Raising a lower bound a few operators at a time: 6 electrons in 6 orbitals of VCH₂⁻

VCH₂⁻. It lies in the yz plane. Bond lengths in Å: V–C 1.88. We keep 6 electrons in 6 atom-centred combinations of ROHF/def2-SVP orbitals of the triplet, and freeze the other 26. They are 1 = dxz(V), 2 = px(C), 3 = s(V), 4 = dxy(V), 5 = dyz(V), 6 = dx²−y²(V).

Let a_p and b_p remove an up and a down electron from orbital p, and E_pq = a_p†a_q + b_p†b_q. Then H = Σ h_pq E_pq + ½ Σ (pq|rs) (E_pq E_rs − δ_qr E_ps) is defined by these rounded integrals, with h_pq = h_qp and (pq|rs) = (qp|rs) = (rs|pq). Any others are set to zero. That can drop small repulsion integrals. With that and the rounding, this H is only a model of the active space. Energies are in millihartree.
h11 = −2169, h22 = −1360, h33 = −1278, h44 = −2280, h55 = −2261, h66 = −2209, h12 = 2, h36 = −8
(11|11) = 665, (11|22) = 285, (11|33) = 289, (11|44) = 655, (11|55) = 649, (11|66) = 623, (22|22) = 506, (22|33) = 185, (22|44) = 265, (22|55) = 271, (22|66) = 262, (33|33) = 231, (33|44) = 296, (33|55) = 295, (33|66) = 293, (44|44) = 761, (44|55) = 696, (44|66) = 690, (55|55) = 748, (55|66) = 660, (66|66) = 685
(12|12) = 8, (13|13) = 6, (14|14) = 27, (15|15) = 27, (16|16) = 25, (23|23) = 7, (26|26) = 2, (34|34) = 6, (35|35) = 6, (36|36) = 8, (45|45) = 29, (46|46) = 15, (56|56) = 27
(11|12) = 29, (11|36) = 8, (22|12) = 8, (22|36) = 3, (33|12) = 6, (44|12) = 30, (44|36) = 3, (55|12) = 31, (55|36) = −2, (66|12) = 27, (66|36) = 3
(13|16) = 2, (14|24) = 2, (14|56) = −12, (15|25) = 2, (15|34) = 4, (16|23) = −2, (16|45) = 12, (23|26) = 2

E₀ is the lowest energy of this finite-basis H for 6 electrons with total spin 1. ⟨H⟩ is linear in the moments γ_pq = ⟨E_pq⟩ and Γ(pq|rs) = ⟨E_pq E_rs⟩ − δ_qr γ_ps, the spin-free one- and two-electron reduced density matrices (RDMs). As H is real, we can take the state to be real, with γ_pq = γ_qp and Γ(pq|rs) = Γ(rs|pq) = Γ(qp|sr). Minimizing ⟨H⟩ over all values of the moments that meet a chosen set of necessary conditions is a semidefinite program, and gives a lower bound (the variational 2-RDM method, or bootstrap).

Our operators are the excitations E_pq, the triplet excitations M_pq = √6 b_p†a_q, the singlet pairs S_pq = b_q a_p + b_p a_q, the triplet pairs T_pq = √6 a_q a_p, the hole pairs S† and T†, and c_p = √2 a_p and c†. The square roots only clear fractions. Averaging a state over all directions of its spin leaves γ and Γ unchanged, so we always do so, for trial states too. Then γ and Γ determine the averages of our operators' products. Normal ordering gives
⟨E_pq†E_rs⟩ = δ_pr γ_qs + Γ(qp|rs)
⟨M_pq†M_rs⟩ = 3δ_pr γ_qs − Γ(qp|rs) − 2Γ(qs|rp)
⟨S_pq†S_rs⟩ = Γ(pr|qs) + Γ(ps|qr)
⟨T_pq†T_rs⟩ = Γ(pr|qs) − Γ(ps|qr)
For holes, add 2δ_pq w_rs + 2δ_rs w_pq − δ_ps w_rq − δ_rq w_ps to each Γ(pq|rs), where w = δ − γ.

The N-representability conditions that we impose are:
- Sum rules, two for the number of electrons and one for the total spin: Σ γ_pp = 6, Σ_r Γ(pq|rr) = 5γ_pq and Σ Γ(pq|qp) = −10.
- Box bounds: 0 ≤ γ_pp ≤ 2, 0 ≤ Γ(pp|qq) ≤ 4, and any other γ is within ±1 and Γ within ±2.
- ⟨A†A⟩ ≥ 0 for each single operator A above.
- The square O†O has ⟨O†O⟩ ≥ 0 for every real combination O of the operators in a chosen basis, so that their moment matrix ⟨A†B⟩ is positive semidefinite. It has a block for each type of operator, and the constant 1 counts as type E. Complete blocks give the P (S, T), Q (S†, T†) and G (E, M) conditions.

This H is small enough to diagonalize, so we do that first. To make a trial state, we take the main kets of the exact lowest state, and optimize and round their amplitudes. This trial state, which we don't normalize, gives an upper bound. In its kets, pq creates the singlet pair a_p†b_q† + a_q†b_p†, pp creates a_p†b_p†, and a lone p creates a_p†.
ψ = 20|12 33 4 5⟩ − 14|22 33 4 5⟩ − 5|11 33 4 5⟩ + 3|14 33 2 5⟩ − 3|15 33 2 4⟩
Its energy is U ≈ −5629.483. The orbitals hold 0.80, 1.20, 2.00, 1.00, 1.00 and 0.00 electrons. By the gap we mean U minus the lower bound, and by a gain or loss a rise or fall of the lower bound. We also solve with complete blocks beforehand, and use that bound and E₀ to judge our progress and decide when to stop.

We start from 93 operators, and add 6 by a quick search that, after each solve, takes the candidate with the highest estimated gain per operator. That gives this basis:
Complete blocks: c, c†
Block E: all but E14, E21, E25, E26, E32, E43, E45, E46, E62 and E64
Block M: all but M12, M14, M21, M23, M25, M26, M32, M34, M41, M43, M45, M46, M52, M54, M62 and M64
Block S: all but S12, S14, S23, S25, S26, S34, S45 and S46
Block S†: all but S12†, S14†, S23†, S25†, S26†, S34†, S45† and S46†
Block T: T13, T15, T16, T24, T35, T36, T56
Block T†: T13†, T15†, T16†, T24†, T35†, T36†, T56†
The bound is then −5731.7.

At each step we look for single operators or small groups that would rule out the current minimizer, and shortlist them, mainly by cheap estimates that use ψ. We try each candidate by solving again, and keep the one that raises the bound most per operator. Those that we show or work through are picked afterwards: the winner, and a sample that favours large gains and violations. Choices are made before rounding, and ties or very near ties are broken arbitrarily. Gains, losses and computed bounds follow from the rounded gaps, so a very small gain or loss shows as zero. Moments, matrix entries, weights and other diagnostics are each rounded from unrounded values, so they can disagree in the last digits, or show as zero when small. Numbers are computed in floating point unless they are called proved. Proved bounds are rounded outwards, and the windows between them come from the printed numbers. By the minimizer we mean the optimal moments, taken near their analytic centre if they aren't unique.

The dual solution is a certificate: it writes ⟨H⟩ as the bound plus nonnegative terms, such as weighted squares. A term's slack is its value in ψ, so the slacks add up to the gap and show where the bound, or ψ, falls short. In a tight certificate, an operator's square can therefore have a large weight only if the operator nearly annihilates ψ. A certificate's split into squares isn't unique, so squares that we quote in different places can come from different splits. If a square averages to −v at the minimizer, forcing it up to zero should raise the bound by about kv²/2, where k is its stiffness. A new operator often gains more than that, since it allows other squares too. One extra solve gives the stiffness of every square: 1/k = gᵀ(∇²Φ)⁻¹g, where g is the gradient of that average with respect to the independent moments, and Φ = −μ Σ log det is the interior-point solver's barrier, summed over the blocks and scalar inequalities, at the central path's point with μ = gap/200.

Step 1. The gap is 102.2. We try 24 candidates, and show 11.
Terms with most slack, taking at most one from each block: the square of E44 + 0.94 E66 + 0.9 E55 − 2.09 + … with weight 100 has 27; the square of c1 + 0.99 c2 with weight 41 has 18; the square of c2† − 0.99 c1† with weight 30 has 13.
(a) The minimizer has Γ(13|32) = −0.06 (0.77 in ψ; coefficient 0 in ⟨H⟩) and γ12 = −1 (−0.77 in ψ; coefficient 4 in ⟨H⟩, counting every term with this moment). For A = M12, B = M33 and C = M11,
⟨A†A⟩ = 3γ22 − 2Γ(11|22) − Γ(12|21) = 0.96
⟨A†B⟩ = −Γ(12|33) − 2Γ(13|32) = 2.10, ⟨B†B⟩ = 3γ33 − 3Γ(33|33) = 0.01
⟨A†C⟩ = 3γ12 − 3Γ(11|12) = −3.06, ⟨B†C⟩ = −Γ(11|33) − 2Γ(13|31) = 0.00, ⟨C†C⟩ = 3γ11 − 3Γ(11|11) = 2.98
So O = A − 0.8B + 0.6C has ⟨O†O⟩ = −5.0, against 0.24 in ψ.
Adding M12 would give the enlarged matrix the lowest eigenvalue −3.3, whose eigenvector's square has stiffness 0.9, which suggests a gain of 4.9. It gains 29.3.
(b) The minimizer has Γ(12|22) = −1.02 (−0.57 in ψ; coefficient 16 in ⟨H⟩), Γ(12|21) = 0.06 (0.65 in ψ; coefficient 8 in ⟨H⟩), Γ(22|22) = 0.01 (0.47 in ψ), γ11 = 0.99, γ12 = −1 and γ22 = 1.01. For O = E21 + E22,
⟨O†O⟩ = [γ11 + Γ(12|21)] + [γ22 + Γ(22|22)] + 2[γ12 + Γ(12|22)] = 1.05 + 1.02 − 4.04 = −1.97, against 0.43 in ψ.
Adding E21 would give eigenvalue −1.5 and stiffness 26, so we expect 29. It gains 49.7.
(c) The minimizer has Γ(11|22) = 1.00. For O = S22 + 0.8 S12,
⟨O†O⟩ = 2Γ(22|22) + 0.64[Γ(11|22) + Γ(12|21)] + 3.2Γ(12|22) = 0.02 + 0.68 − 3.26 = −2.56, against less than 0.01 in ψ.
Adding S12 would give eigenvalue −1.8 and stiffness 6.5, so we expect 11. It gains 47.0.
Gains from other candidates: E45 → 0.9; M23 → 0.6; M26 → 0.0; M41 → 2.6; S23 → 0.8; S12† → 11.9; S23† → 0.8; T25 → 3.8.
We keep E21, which moves an electron from dxz(V) to px(C). The operator E21 + 0.8 E22 takes an electron from the combination of orbitals φ1 + 0.8φ2 (where φ_p is orbital p), which holds only 0.20 electrons. So its square averages to only 0.37 in ψ, against 1.4 for E21 alone. The new certificate has E21 in the square of E22 − 0.51 E44 − 0.46 E66 + 0.44 E21 + …, with weight 84.

Step 2. The gap is 52.5. We try 24 candidates, and show 10.
Terms with most slack: the square of E44 + 0.96 E55 + 0.94 E11 − 1.51 + … with weight 70 has 16; the square of S22† + 0.34 S11† + 0.26 S33† + 0.09 S36† + … with weight 11 has 5.
The off-diagonal moments that lower the minimizer's energy most, relative to ψ, are Γ(12|66) = −0.39 (0.00 in ψ; coefficient 54 in ⟨H⟩), Γ(56|65) = −0.37 (0.00 in ψ; coefficient 27 in ⟨H⟩), Γ(16|61) = −0.40 (0.00 in ψ; coefficient 25 in ⟨H⟩) and Γ(14|65) = 0.35 (0.00 in ψ; coefficient −24 in ⟨H⟩).
The minimizer has Γ(13|32) = −0.01 (0.77 in ψ; coefficient 0 in ⟨H⟩) and γ12 = −0.89 (−0.77 in ψ; coefficient 4 in ⟨H⟩). For A = T13† and B = T23†,
⟨A†A⟩ = 6 − 3γ11 − 3γ33 + Γ(11|33) − Γ(13|31) = 0.01
⟨A†B⟩ = −3γ12 + Γ(12|33) − Γ(13|32) = 0.91, ⟨B†B⟩ = 6 − 3γ22 − 3γ33 + Γ(22|33) − Γ(23|32) = 0.01
So O = A − B has ⟨O†O⟩ = −1.8, against 0 in ψ.
Adding T23† would give eigenvalue −0.90 and stiffness 1.4, so we expect 0.6. It gains 0.2. The new minimizer satisfies this square mainly by moving Γ(13|32) from −0.01 to 0.89.
Other candidates:
add | lowest eigenvector of the enlarged matrix | eigenvalue −v | eigenvector's square in ψ | k | kv²/2 | gain
E14 | 0.7 E14 − 0.5 E56 − 0.5 E24 − 0.2 E65 + … | −0.50 | 0.069 | 44 | 5.5 | 7.7
M12 | 0.7 M33 − 0.7 M12 − 0.2 M11 + 0.2 M22 + … | −1.7 | 0.14 | 0.30 | 0.4 | 0.2
M21 | 0.7 M21 − 0.6 M33 + 0.1 M22 + 0.1 M55 + … | −2.0 | 0.07 | 0.35 | 0.7 | 8.3
M23 | 0.8 M23 − 0.6 M13 + 0.1 M61 + … | −0.61 | 0.64 | 0.54 | 0.1 | 0.0
S12 | 0.5 S12 + 0.5 S11 + 0.4 S55 + 0.4 S22 + … | −0.90 | 0.007 | 3.3 | 1.3 | 12.9
S23 | 0.7 S13 + 0.7 S23 + … | −0.79 | 0.21 | 1.4 | 0.4 | 0.0
S12† | 0.6 S12† − 0.5 S22† − 0.5 S11† + 0.3 S55† + … | −0.85 | 0.001 | 1.3 | 0.5 | 15.4
S23† | 0.7 S23† + 0.7 S13† + … | −0.88 | <0.001 | 1.4 | 0.5 | 0.2
T14 | 0.7 T24 + 0.7 T14 − 0.2 T56 + 0.03 T35 | −0.28 | 0.25 | 1.2 | <0.1 | 0.9
We keep S12†, which puts a singlet pair into dxz(V) and px(C). The operator S12† − 0.8 S11† puts an electron into the combination of orbitals φ2 − 0.8φ1, which already holds 1.80 electrons. So its square averages to only 0.16 in ψ, against 1.4 for S12† alone. The new certificate has S12† in the square of S22† − 0.39 S12† + 0.16 S11† − 0.03 S55† + …, with weight 45, and its cross terms with S12† supply 2.5 of the coefficient 4 of Γ(15|25) in ⟨H⟩.

Step 3. The gap is 37.1. We try 24 candidates, and show 11.
Slack in each block or other part of the certificate, leaving out any that rounds to zero: single operators 2.9, E 27.4, M 3.1, S 2.5, S† 0.8, T† 0.4.
Terms with most slack: the square of E41 − 0.72 E56 − 0.63 E65 + 0.07 E42 + … with weight 19 has 10; the square of M22 + 0.98 M11 − 0.12 M36 − 0.05 M66 + … with weight 9.1 has 3.0.
(a) The minimizer has Γ(13|32) = −0.04 (0.77 in ψ; coefficient 0 in ⟨H⟩), γ11 = 0.80, γ33 = 1.96, Γ(11|22) = 0.77, Γ(12|21) = 0.74, Γ(12|33) = −1.43 and Γ(33|33) = 1.93. For O = M21 − M33,
⟨O†O⟩ = [3γ11 − 2Γ(11|22) − Γ(12|21)] + [3γ33 − 3Γ(33|33)] + 2[Γ(12|33) + 2Γ(13|32)] = 0.12 + 0.09 − 3.02 = −2.81, against 0.27 in ψ.
Adding M21 would give eigenvalue −1.6 and stiffness 0.30, so we expect 0.4. It gains 3.4.
(b) The minimizer has γ66 = 0.50 (0.00 in ψ) and Γ(13|26) = −0.71 (0.00 in ψ; coefficient 0 in ⟨H⟩). For A = T12† and B = T36†,
⟨A†A⟩ = 6 − 3γ11 − 3γ22 + Γ(11|22) − Γ(12|21) = 0.04
⟨A†B⟩ = Γ(13|26) − Γ(16|23) = −1.21, ⟨B†B⟩ = 6 − 3γ33 − 3γ66 + Γ(33|66) − Γ(36|63) = 0.08
So O = A + B has ⟨O†O⟩ = −2.3, against 0.09 in ψ.
Adding T12† would give eigenvalue −1.2 and stiffness 1.8, so we expect 1.3. It gains 0.9.
(c) The minimizer has γ22 = 1.20. For O = M33 − 0.7 M12,
⟨O†O⟩ = [3γ33 − 3Γ(33|33)] + 0.49[3γ22 − 2Γ(11|22) − Γ(12|21)] + 1.4[Γ(12|33) + 2Γ(13|32)] = 0.09 + 0.65 − 2.11 = −1.37, against 0.73 in ψ.
Adding M12 would give eigenvalue −1.3 and stiffness 0.25, so we expect 0.2. It gains 2.2.
Gains from other candidates: E14 → 6.5; E25 → 1.5; E26 → 0.7; M32 → 0.3; S12 → 4.4; T12 → 0.7; T14 → 0.3; T23† → 1.3.
We keep E14, which moves an electron from dxy(V) to dxz(V). To see why E14 and E24 go together, note that E14|22 33 4 5⟩ = −E24|12 33 4 5⟩. These kets have amplitudes −14 and 20 in ψ, so they cancel in E14 − 0.7 E24. Its square averages to 0.073 in ψ, against 0.38 for E14 alone. The new certificate has E14 in the square of E14 + 0.93 E41 − 0.43 E56 − 0.36 E24 + …, with weight 15, and its cross terms with E14 supply −13 of the coefficient −24 of Γ(14|65) in ⟨H⟩.

Step 4. The gap is 30.6. We try 24 candidates.
Off the diagonal, the energy is lowered most by Γ(12|66) = −0.38 (0.00 in ψ; coefficient 54 in ⟨H⟩), Γ(56|65) = −0.45 (0.00 in ψ; coefficient 27 in ⟨H⟩) and Γ(16|61) = −0.38 (0.00 in ψ; coefficient 25 in ⟨H⟩).
As a check, we then solve for each operator not yet in block E, with these gains: E25 → 1.3; E26 → 0.6; E32 → 1.7; E43 → 0.1; E45 → 0.7; E46 → 0.0; E62 → 0.0; E64 → 0.0.
And for each not yet in block M: M12 → 2.2; M14 → 0.2; M21 → 2.4; M23 → 0.0; M25 → 0.0; M26 → 0.1; M32 → 0.3; M34 → 0.0; M41 → 0.1; M43 → 0.0; M45 → 0.0; M46 → 0.0; M52 → 0.0; M54 → 0.0; M62 → 0.0; M64 → 0.0.
And for each not yet in block S: S12 → 2.8; S14 → 0.4; S23 → 0.2; S25 → 0.4; S26 → 0.0; S34 → 0.0; S45 → 0.0; S46 → 0.3.
And for each not yet in block S†: S14† → 0.0; S23† → 0.4; S25† → 0.4; S26† → 0.1; S34† → 0.0; S45† → 0.0; S46† → 0.0.
The best of these is also the best of our candidates. We keep S12, which takes a singlet pair from dxz(V) and px(C). The operator S12 + 0.8 S22 takes an electron from the combination of orbitals φ1 + 0.8φ2, which holds only 0.20 electrons. So its square averages to only 0.16 in ψ, against 1.4 for S12 alone. The new certificate has S12 in the square of S22 + 0.91 S12 + 0.46 S11 + 0.15 S44 + …, with weight 10, and its cross terms with S12 supply 17 of the coefficient 58 of Γ(11|12) in ⟨H⟩.

Step 5. The gap is 27.75. We try 24 candidates, and show 10.
Slack by part: single operators 2.4, E 19.3, M 3.0, S 2.0, S† 0.7, T† 0.4.
(a) The minimizer has γ66 = 0.51 (0.00 in ψ) and Γ(13|26) = −0.38 (0.00 in ψ; coefficient 0 in ⟨H⟩). For A = T12† and B = T36†,
⟨A†A⟩ = 6 − 3γ11 − 3γ22 + Γ(11|22) − Γ(12|21) = 0.06
⟨A†B⟩ = Γ(13|26) − Γ(16|23) = −0.75, ⟨B†B⟩ = 6 − 3γ33 − 3γ66 + Γ(33|66) − Γ(36|63) = 0.02
So O = A + B has ⟨O†O⟩ = −1.4, against 0.09 in ψ.
Adding T12† would give eigenvalue −0.71 and stiffness 1.5, so we expect 0.38. It gains 0.39.
(b) The minimizer has Γ(13|32) = 0.29 (0.77 in ψ; coefficient 0 in ⟨H⟩), γ11 = 0.77, γ12 = −0.76, γ22 = 1.21, Γ(13|31) = −0.77 and Γ(23|32) = −1.16. For O = E31 + E32,
⟨O†O⟩ = [γ11 + Γ(13|31)] + [γ22 + Γ(23|32)] + 2[γ12 + Γ(13|32)] = 0.00 + 0.05 − 0.94 = −0.89, against 0 in ψ.
Adding E32 would give eigenvalue −0.59 and stiffness 1.5, so we expect 0.26. It gains 1.28.
(c) The minimizer has Γ(13|26) = −0.38 (0.00 in ψ; coefficient 0 in ⟨H⟩), Γ(16|23) = 0.37 (0.00 in ψ; coefficient −4 in ⟨H⟩), Γ(11|22) = 0.73, Γ(12|21) = 0.73, Γ(33|66) = 0.94 and Γ(36|63) = −0.47. For O = T12 + 0.4 T36,
⟨O†O⟩ = [Γ(11|22) − Γ(12|21)] + 0.16[Γ(33|66) − Γ(36|63)] + 0.8[Γ(13|26) − Γ(16|23)] = 0.00 + 0.23 − 0.60 = −0.37, against 0.086 in ψ.
Adding T12 would give eigenvalue −0.32 and stiffness 2.7, so we expect 0.14. It gains 0.34.
Gains from other candidates: E25 → 0.65; E62 → 0.00; M12 → 1.07; M21 → 0.44; S25 → 0.64; T14† → 0.51; T23† → 1.05.
We keep E32, which moves an electron from px(C) to s(V). Since E32 puts an electron into the nearly full s(V), it nearly annihilates ψ, and its square averages to about 0 there. The new certificate has E32 in the square of E32 − 0.33 E61 − 0.32 E16 + 0.11 E23 + …, with weight 5.5, and its cross terms with E32 supply −3.5 of the coefficient −4 of Γ(16|23) in ⟨H⟩.

Step 6. The gap is 26.47. We try 24 candidates, and show 9.
Terms with most slack: the square of E44 + 0.95 E55 + 0.86 E66 − 2.51 + … with weight 152 has 7; the square of M22 + 0.97 M11 + 0.16 M44 − 0.11 M36 + … with weight 8.1 has 3.1.
The minimizer has γ11 = 0.772 (0.795 in ψ) and Γ(13|26) = −0.05 (0.00 in ψ; coefficient 0 in ⟨H⟩). For A = E31, B = E26 and C = E23,
⟨A†A⟩ = γ11 + Γ(13|31) = 0.0025
⟨A†B⟩ = Γ(13|26) = −0.046, ⟨B†B⟩ = γ66 + Γ(26|62) = 0.37
⟨A†C⟩ = Γ(13|23) = −0.039, ⟨B†C⟩ = γ36 + Γ(23|62) = −0.03, ⟨C†C⟩ = γ33 + Γ(23|32) = 0.79
So O = A + 0.1B + 0.05C has ⟨O†O⟩ = −0.0052, against 0.0020 in ψ.
Adding E26 would give eigenvalue −0.0087 and stiffness 22, so we expect less than 0.01. It gains 0.02.
Other candidates:
add | eigenvector | −v | in ψ | k | kv²/2 | gain
M12 | 0.8 M12 − 0.3 M22 + 0.3 M11 + 0.3 M33 + … | −0.37 | 0.13 | 0.084 | 0.01 | 2.38
M21 | 0.8 M21 + 0.5 M36 + 0.4 M33 − 0.2 M66 + … | −0.31 | 0.051 | 0.26 | 0.01 | 1.85
M32 | 0.8 M31 + 0.6 M32 − 0.04 M13 − 0.03 M16 | −0.30 | 0.005 | 77 | 3.5 | 4.50
S14 | 0.8 S14 + 0.4 S56 + 0.3 S24 + 0.07 S35 | −0.15 | 0.047 | 0.12 | <0.01 | 0.32
S25 | 0.9 S15 + 0.3 S25 | −0.13 | 0.049 | 100 | 0.85 | 1.07
S23† | 0.8 S23† − 0.7 S13† + … | −0.16 | 0.001 | 40 | 0.51 | 4.38
T12† | 0.8 T36† + 0.7 T12† | −0.035 | 0.037 | 7.9 | <0.01 | 0.01
T23† | 0.8 T23† − 0.6 T13† + … | −0.12 | <0.001 | 100 | 0.72 | 4.15
We keep M32, which moves an electron from px(C) to s(V) and flips its spin. Since M32 puts an electron into the nearly full s(V), it nearly annihilates ψ, and its square averages to about 0 there. The new certificate has M32 in the square of M31 + 0.82 M32 + …, with weight 20.

Step 7. The gap is 21.97. We try 25 candidates, and show 7.
Off the diagonal, the energy is lowered most by Γ(16|61) = −0.44 (0.00 in ψ; coefficient 25 in ⟨H⟩), Γ(56|65) = −0.40 (0.00 in ψ; coefficient 27 in ⟨H⟩), Γ(12|66) = −0.09 (0.00 in ψ; coefficient 54 in ⟨H⟩) and Γ(16|54) = −0.17 (0.00 in ψ; coefficient 24 in ⟨H⟩).
The minimizer has γ44 = 0.65 (1.00 in ψ), Γ(11|44) = 0.49, Γ(12|44) = −0.75, Γ(14|41) = −0.49, Γ(14|42) = 0.18, Γ(22|44) = 0.82 and Γ(24|42) = −0.03. For O = M24 − 0.7 M14,
⟨O†O⟩ = [3γ44 − 2Γ(22|44) − Γ(24|42)] + 0.49[3γ44 − 2Γ(11|44) − Γ(14|41)] + 1.4[2Γ(12|44) + Γ(14|42)] = 0.34 + 0.72 − 1.85 = −0.79, against 0.39 in ψ.
Adding M14 would give eigenvalue −0.62 and stiffness 0.70, so we expect 0.13. It gains 1.64.
Other candidates:
add | eigenvector | −v | in ψ | k | kv²/2 | gain
E25 | 0.7 E15 + 0.5 E34 − 0.4 E25 + … | −0.084 | 0.043 | 21 | 0.07 | 0.09
E62 | 0.7 E61 + 0.5 E62 − 0.3 E32 − 0.2 E54 + … | −0.17 | 0.17 | 0.087 | <0.01 | 0.01
M12 | 0.8 M12 − 0.4 M22 − 0.3 M44 + 0.3 M11 + … | −0.29 | 0.24 | 0.10 | <0.01 | 1.34
S14 | 0.9 S14 + 0.5 S24 + 0.04 S56 + 0.03 S35 | −0.30 | 0.060 | 7.3 | 0.33 | 1.58
S25 | S15 + 0.3 S25 | −0.093 | 0.053 | 130 | 0.56 | 0.95
T23† | 0.8 T23† − 0.6 T13† + … | −0.022 | <0.0001 | 210 | 0.05 | 0.23
We keep M14, which moves an electron from dxy(V) to dxz(V) and flips its spin.

Step 8. The gap is 20.33. We try 28 candidates, and show 7.
(a) The minimizer has Γ(11|66) = 0.33 (0.00 in ψ) and Γ(12|33) = −1.523 (−1.547 in ψ; coefficient 12 in ⟨H⟩). For A = M31, B = M32, C = M61 and D = M62,
⟨A†A⟩ = 3γ11 − 2Γ(11|33) − Γ(13|31) = 0.055
⟨A†B⟩ = 3γ12 − 2Γ(12|33) − Γ(13|32) = −0.056, ⟨B†B⟩ = 3γ22 − 2Γ(22|33) − Γ(23|32) = 0.061
⟨A†C⟩ = −2Γ(11|36) − Γ(13|61) = 0.031, ⟨B†C⟩ = −2Γ(12|36) − Γ(16|32) = 0.026, ⟨C†C⟩ = 3γ11 − 2Γ(11|66) − Γ(16|61) = 2.00
⟨A†D⟩ = −2Γ(12|63) − Γ(13|62) = 0.040, ⟨B†D⟩ = −2Γ(22|36) − Γ(23|62) = 0.021, ⟨C†D⟩ = 3γ12 − 2Γ(12|66) − Γ(16|62) = −2.26, ⟨D†D⟩ = 3γ22 − 2Γ(22|66) − Γ(26|62) = 2.91
So O = A + 0.9B − 0.4C − 0.3D has ⟨O†O⟩ = −0.036, against 0.15 in ψ.
Adding M62 would give eigenvalue −0.020 and stiffness 0.51, so we expect less than 0.01. It gains 0.00.
(b) The minimizer has Γ(11|55) = 0.62 (0.80 in ψ), Γ(12|55) = −0.82, Γ(15|51) = −0.62, Γ(15|52) = 0.39, Γ(22|55) = 1.05 and Γ(25|52) = −0.20. For O = S15 + 0.4 S25,
⟨O†O⟩ = [Γ(11|55) + Γ(15|51)] + 0.16[Γ(22|55) + Γ(25|52)] + 0.8[Γ(12|55) + Γ(15|52)] = 0.00 + 0.14 − 0.34 = −0.20, against 0.056 in ψ.
Adding S25 would give eigenvalue −0.18 and stiffness 100, so we expect 1.6. It gains 1.51.
Gains from other candidates: E45 → 0.96; E64 → 0.00; S25 and S46 → 2.08; S45 → 0.00; T25 and T46 → 0.11.
We keep S25, which takes a singlet pair from px(C) and dyz(V). The new certificate has S25 in the square of S15 + 0.08 S25, with weight 25, and its cross terms with S25 supply all of the coefficient 4 of Γ(15|52) in ⟨H⟩.

Step 9. The gap is 18.82. We try 24 candidates, and show 10.
Slack by part: single operators 0.1, E 10.9, M 4.1, S 3.4, S† 0.3.
Terms with most slack: the square of E41 + 0.93 E14 − 0.45 E24 + 0.43 E42 + … with weight 16 has 4.7; the square of S15 + 0.08 S25 with weight 25 has 3.3.
(a) The minimizer has Γ(16|54) = −0.21 (0.00 in ψ; coefficient 24 in ⟨H⟩), Γ(11|55) = 0.63 (0.80 in ψ), Γ(14|56) = 0.01, Γ(15|51) = −0.63, Γ(44|66) = 0.13 and Γ(46|64) = −0.13. For O = S15 + S46,
⟨O†O⟩ = [Γ(11|55) + Γ(15|51)] + [Γ(44|66) + Γ(46|64)] + 2[Γ(14|56) + Γ(16|54)] = 0.00 + 0.00 − 0.40 = −0.40, against 0.17 in ψ.
Adding S46 would give eigenvalue −0.21 and stiffness 41, so we expect 0.90. It gains 0.57.
(b) The minimizer has Γ(15|52) = 0.75 (0.45 in ψ; coefficient 4 in ⟨H⟩), γ55 = 0.89 (1.00 in ψ) and Γ(25|52) = −0.22. For O = E15 − 0.8 E25,
⟨O†O⟩ = [γ55 + Γ(15|51)] + 0.64[γ55 + Γ(25|52)] − 1.6Γ(15|52) = 0.26 + 0.43 − 1.20 = −0.51, against 0.082 in ψ.
Adding E25 would give eigenvalue −0.33 and stiffness 23, so we expect 1.3. It gains 1.21.
Gains from other candidates: E46 → 0.00; E62 → 0.00; M12 → 0.10; M21 → 3.39; M41 → 0.01; S14 → 0.13; S25† → 0.64; T25 → 0.53.
We keep M21, which moves an electron from dxz(V) to px(C) and flips its spin. Note that M21|11 33 4 5⟩ = M22|12 33 4 5⟩. These kets have amplitudes −5 and 20 in ψ, so they cancel in M21 + 0.25 M22. Its square averages to 0.10 in ψ, against 0.27 for M21 alone. The new certificate has M21 in the square of M21 + 0.25 M22 + 0.11 M55 − 0.08 M11 + …, with weight 25, and its cross terms with M21 supply 11 of the coefficient 58 of Γ(11|12) in ⟨H⟩.

In tables, O combines the new operators, and perhaps some already in the basis, so that its square has a negative average at the minimizer.

Steps 10 to 13, showing only what we keep:
step | gap | add | O | ⟨O†O⟩ | in ψ | gain
10 | 15.43 | E45 | E16 + 0.9 E45 | −0.41 | 0 | 1.14
11 | 14.29 | M12 | M12 − 0.8 M22 − 0.3 M44 | −0.13 | 0.26 | 1.24
12 | 13.05 | S14 | S14 + 0.4 S24 | −0.10 | 0.056 | 0.35
13 | 12.70 | T23† | T23† − 0.8 T13† | −0.060 | 0 | 0.42

Step 14. The gap is 12.28. We try 25 candidates, and show 4.
Gains from some candidates: E26 → 0.20; E46 → 0.00; S45 → 0.01; T14† → 0.02.
A larger group can help where its members can't. So when progress is slow, we may also add many of a block's operators at once, and repeatedly drop those that the certificate needs least. Of the groups along the way that are small enough for one step (never over 14) and keep over 15% of the gain that the pruning starts with, we take the one that gains most per operator. Blocks that are hardly violated or lack fewer than four operators are left out. A dash means that the operators added gain too little to be worth pruning, or that pruning left no such group.
block | lowest eigenvalue if complete | missing operators | gain from all | group left by pruning | its gain | per operator
E | −0.16 | 6 | 1.60 | E26, E62 | 1.36 | 0.68
M | −0.028 | 12 | 0.16 | – | – | –
S | −0.30 | 5 | 0.23 | – | – | –
S† | −0.027 | 7 | 0.11 | – | – | –
T† | −0.065 | 7 | 0.17 | – | – | –
We keep E26 and E62.

With 15 operators added, the bound is −5640.40 and the gap is 10.92. We stop here, because little is left to gain in this way.

To judge what completing one block would gain, we can add up kv²/2 over the negative eigenvectors that it would have at the last minimizer:
block | lowest eigenvalue | Σ kv²/2 | gain
E | −0.22 | 0.06 | 0.24
M | −0.016 | 0.01 | 0.15
S | −0.33 | 0.07 | 0.15
S† | −0.047 | 0.08 | 0.27
T | 0.0029 | 0 | 0.00
T† | −0.026 | 0.02 | 0.14
Completing every block, which gives all of P, Q and G, would leave a gap of 10.12. Adding the T1 and T2 conditions as well, ⟨O†O + OO†⟩ ≥ 0 for every cubic O, would leave 3.85.

To see which of the first 13 choices still matter, we take each out of the final basis in turn:
operators | gain when added | loss if removed now
E21 | 49.7 | 6.10
S12† | 15.4 | 5.65
E14 | 6.5 | 7.69
S12 | 2.8 | 1.16
E32 | 1.28 | 0.04
M32 | 4.50 | 0.12
M14 | 1.64 | 0.18
S25 | 1.51 | 2.53
M21 | 3.39 | 3.15
E45 | 1.14 | 2.86
M12 | 1.24 | 0.51
S14 | 0.35 | 1.14
T23† | 0.42 | 0.36

The sum-of-squares certificate for the conditions that we chose, rounded to rational numbers and verified in exact arithmetic, proves E₀ ≥ −5640.41. These are some of its main squares:
weight | operator | slack
59 | S22† − 0.36 S12† + 0.08 S11† + 0.03 S33† + … | 0.2
55 | E44 − 0.93 E22 + 0.91 E66 − 1.46 + … | 0.2
24 | M21 + 0.33 M22 + 0.27 M33 − 0.21 M12 + … | 1.2
15 | E16 + 0.64 E61 + 0.52 E54 + 0.48 E45 + … | 2.0
7.6 | S11 − 0.92 S22 − 0.41 S12 − 0.06 S66 + … | 0.02
4.0 | M12 + 0.44 M11 − 0.38 M22 − 0.3 M66 + … | 0.4

With the trial state, we have proved −5640.41 ≤ E₀ ≤ −5629.48, a window of 10.93. Our earlier diagonalization gave E₀ ≈ −5630.53, so the lower bound is off by 9.88 and the upper by 1.05.